Order of two Bloch levels at k = (0, 0, 1/2) in a base-centred orthorhombic lattice with space group Cmme

A particle in the infinite continuum has H = −∇² + V, with

V = −1.5 C₁ − 3 C₂ + 1.5 C₃
C₁ = cos 2x
C₂ = cos x sin y sin z
C₃ = cos 2x cos z

The coordinates are the phases bᵢ·r of the conventional cell's reciprocal basis, so ∇² = ∂x² + 1.5∂y² + 2∂z², with energies in units of ħ²b₁²/2m. Reciprocal vectors G = (h, j, l) have integer entries with h + j even, and |G|² = h² + 1.5j² + 2l².

At Bloch vector k = (0, 0, 1/2), sector A is even under (x, y, z) → (−x, y, z), (−x + π, y, −z) and (x + π, −y, z). Sector B is even under (−x, y, z) and (x + π, −y, z), and odd under (x + π, y, −z). Bound their lowest levels, E_A and E_B, and Δ = E_B − E_A.

Bounds are rounded outwards (lower ones down, upper ones up). Percentages, and bounds on Δ for this V, come from the printed numbers.

Term by term V ≥ −(1.5×1 + 3×1 + 1.5×1) = −6, and subdividing the cell proves V ≥ v = −4.86.

Sector A has symmetrized waves of kinetic energy 0.5, 3, 4.5, …, of which twelve are needed.

function | kinetic energy t | mean square
f₁ = cos(z/2) | 0.5 | 1/2
f₂ = cos x sin y sin(z/2) | 3 | 1/8
f₃ = cos 2x cos(z/2) | 4.5 | 1/4
f₄ = cos(3z/2) | 4.5 | 1/2
f₅ = cos 2y cos(z/2) | 6.5 | 1/4
f₆ = cos x sin y sin(3z/2) | 7 | 1/8
f₇ = cos 2x cos(3z/2) | 8.5 | 1/4
f₈ = cos 2x cos 2y cos(z/2) | 10.5 | 1/8
f₉ = cos 2y cos(3z/2) | 10.5 | 1/4
f₁₀ = cos 3x sin y sin(z/2) | 11 | 1/8
f₁₁ = cos 2x cos 2y cos(3z/2) | 14.5 | 1/8
f₁₂ = cos 3x sin y sin(3z/2) | 15 | 1/8

C₁f₁ = f₃
C₂f₁ = (1/2) f₂ + (1/2) f₆
C₃f₁ = (1/2) f₃ + (1/2) f₇
Vf₁ = −1.5 f₂ − 0.75 f₃ − 1.5 f₆ + 0.75 f₇
C₁f₂ = (1/2) f₂ + (1/2) f₁₀
C₂f₂ = (1/8) f₁ + (1/8) f₃ − (1/8) f₄ − (1/8) f₅ − (1/8) f₇ − (1/8) f₈ + (1/8) f₉ + (1/8) f₁₁
C₃f₂ = −(1/4) f₂ + (1/4) f₆ − (1/4) f₁₀ + (1/4) f₁₂
Vf₂ = −0.375 f₁ − 1.125 f₂ − 0.375 f₃ + 0.375 f₄ + 0.375 f₅ + 0.375 f₆ + 0.375 f₇ + 0.375 f₈ − 0.375 f₉ − 1.125 f₁₀ − 0.375 f₁₁ + 0.375 f₁₂

So f₁ has energy θ = 0.5, and squared couplings (after normalization) w₂ = 1.5²/4 = 0.5625, w₃ = 0.75²/2 = 0.28125, w₆ = 1.5²/4 = 0.5625 and w₇ = 0.75²/2 = 0.28125. Orthogonal to f₁ and f₂, H ≥ t + v ≥ 4.5 − 4.86 = −0.36. So E = −1.08 is a lower bound if the Schur complement of H − E on f₁ and f₂ is nonnegative. Each other function lowers that by at most the product of its couplings over t + v − E, which leaves 1/2 × [[a, b], [b, c]], with
a = 1.58 − 0.28125/0.72 − 0.5625/3.22 − 0.28125/4.72 ≥ 0.955
c = 0.73875 − 0.2109375/0.72 − 0.0703125/2.72 − (9/256)/3.22 − 0.0703125/4.72 − (27/256)/6.72 − (81/256)/7.22 − (9/256)/10.72 − (9/256)/11.22 ≥ 0.328
|b| = |−0.375 − 0.140625/0.72 + 0.140625/3.22 − 0.140625/4.72| ≤ 0.557
As a > 0 and ac ≥ b², E_A ≥ −1.08. From above, f₁ + u f₂ has energy (0.5 − 0.75 u + 0.46875 u²)/(1 + 0.25 u²), and u = 0.88 gives E_A ≤ 0.18.

Sector B starts at t = 0.5, 3, 4.5, …, of which ten are needed.

function | t | mean square
g₁ = sin(z/2) | 0.5 | 1/2
g₂ = cos x sin y cos(z/2) | 3 | 1/8
g₃ = cos 2x sin(z/2) | 4.5 | 1/4
g₄ = sin(3z/2) | 4.5 | 1/2
g₅ = cos x sin y cos(3z/2) | 7 | 1/8
g₆ = cos 2x sin(3z/2) | 8.5 | 1/4
g₇ = cos 3x sin y cos(z/2) | 11 | 1/8
g₈ = cos 3x sin y cos(3z/2) | 15 | 1/8
g₉ = cos 4x sin(z/2) | 16.5 | 1/4
g₁₀ = cos 4x sin(3z/2) | 20.5 | 1/4

C₁g₁ = g₃
C₂g₁ = (1/2) g₂ − (1/2) g₅
C₃g₁ = −(1/2) g₃ + (1/2) g₆
Vg₁ = −1.5 g₂ − 2.25 g₃ + 1.5 g₅ + 0.75 g₆
C₁g₃ = (1/2) g₁ + (1/2) g₉
C₂g₃ = (1/4) g₂ − (1/4) g₅ + (1/4) g₇ − (1/4) g₈
C₃g₃ = −(1/4) g₁ + (1/4) g₄ − (1/4) g₉ + (1/4) g₁₀
Vg₃ = −1.125 g₁ − 0.75 g₂ + 0.375 g₄ + 0.75 g₅ − 0.75 g₇ + 0.75 g₈ − 1.125 g₉ + 0.375 g₁₀

Here θ = 0.5, and w₂ = 1.5²/4 = 0.5625, w₃ = 2.25²/2 = 2.53125, w₅ = 1.5²/4 = 0.5625 and w₆ = 0.75²/2 = 0.28125. Keeping g₁ and g₃, with E = −2.28 below 3 − 4.86:
a = 2.78 − 0.5625/0.42 − 0.5625/4.42 − 0.28125/5.92 ≥ 1.265
c = 3.39 − 0.140625/0.42 − 0.140625/1.92 − 0.140625/4.42 − 0.140625/8.42 − 0.140625/12.42 − 0.6328125/13.92 − 0.0703125/17.92 ≥ 2.872
|b| = |−1.125 − 0.28125/0.42 − 0.28125/4.42| ≤ 1.859
As a > 0 and ac ≥ b², E_B ≥ −2.28. From above, g₁ + u g₃ has energy (0.5 − 2.25 u + 2.25 u²)/(1 + 0.5 u²), and u = 0.49 gives E_B ≤ −0.05.

So far −2.46 ≤ Δ ≤ 1.03, which leaves the order open. Now let P project on a sector's n functions of least kinetic energy, listed above or not. Ritz's upper bound ignores the rest. Schur's lower bound keeps the couplings to them, but lowers V to −4.86 among them. Aronszajn's lowers W = V + 4.86 ≥ 0 to WP(PWP)⁻¹PW, and also bounds the second level, which Temple's inequality needs.

sector | n | Ritz (upper) | Schur | Aronszajn | Temple | (upper − best lower)/splitting | time
A | 1 | 0.50 | −2.11 | −1.98 | no bound | 723% | 2 ms
A | 4 | 0.03 | −0.39 | −0.33 | −1.36 | 105% | 2 ms
A | 9 | −0.129 | −0.207 | −0.197 | −0.424 | 20% | 2 ms
A | 20 | −0.1741 | −0.1755 | −0.1754 | −0.1880 | 0.38% | 3 ms
A | 44 | −0.1752191 | −0.1752273 | −0.1752271 | −0.1753845 | 0.0023% | 4 ms
A | 100 | −0.17522644 | −0.17522645 | −0.17522646 | −0.17522659 | 2.9×10⁻⁶% | 13 ms
B | 1 | 0.50 | −2.30 | −2.02 | no bound | 735% | 2 ms
B | 4 | −0.32 | −0.72 | −0.67 | −1.12 | 102% | 2 ms
B | 9 | −0.483 | −0.534 | −0.529 | −0.663 | 13% | 2 ms
B | 20 | −0.51742 | −0.51843 | −0.51839 | −0.52462 | 0.28% | 3 ms
B | 44 | −0.518237 | −0.518252 | −0.518252 | −0.518426 | 0.0044% | 4 ms
B | 100 | −0.51825017 | −0.51825019 | −0.51825019 | −0.51825039 | 5.8×10⁻⁶% | 12 ms

Hence −0.34302375 ≤ Δ ≤ −0.34302372, and B is lower. Among all the levels at this k (uncertified), E_A is band 2 and E_B is band 1.

First-order perturbation theory gives Δ = 0, missing the splitting. Second order gives 0.5 − 0.5625/2.5 − 0.28125/4 − 0.5625/6.5 − 0.28125/8 ≈ 0.083 for A, which is provably too high, by about 75% of |Δ|. For B it gives 0.5 − 0.5625/2.5 − 2.53125/4 − 0.5625/6.5 − 0.28125/8 ≈ −0.480, which is provably too high, by about 11% of |Δ|.

With λV in place of V, the two unrounded second-order sums predict Δ ≈ −0.5625 λ².

λ | predicted | certified Δ
−1 | −0.563 | [−0.416, −0.415]
0.25 | −0.0352 | [−0.0351, −0.0350]
0.5 | −0.141 | [−0.131, −0.130]
1 | −0.563 | [−0.344, −0.343]
2 | −2.25 | [−0.355, −0.354]
4 | −9.00 | [−0.158, −0.157]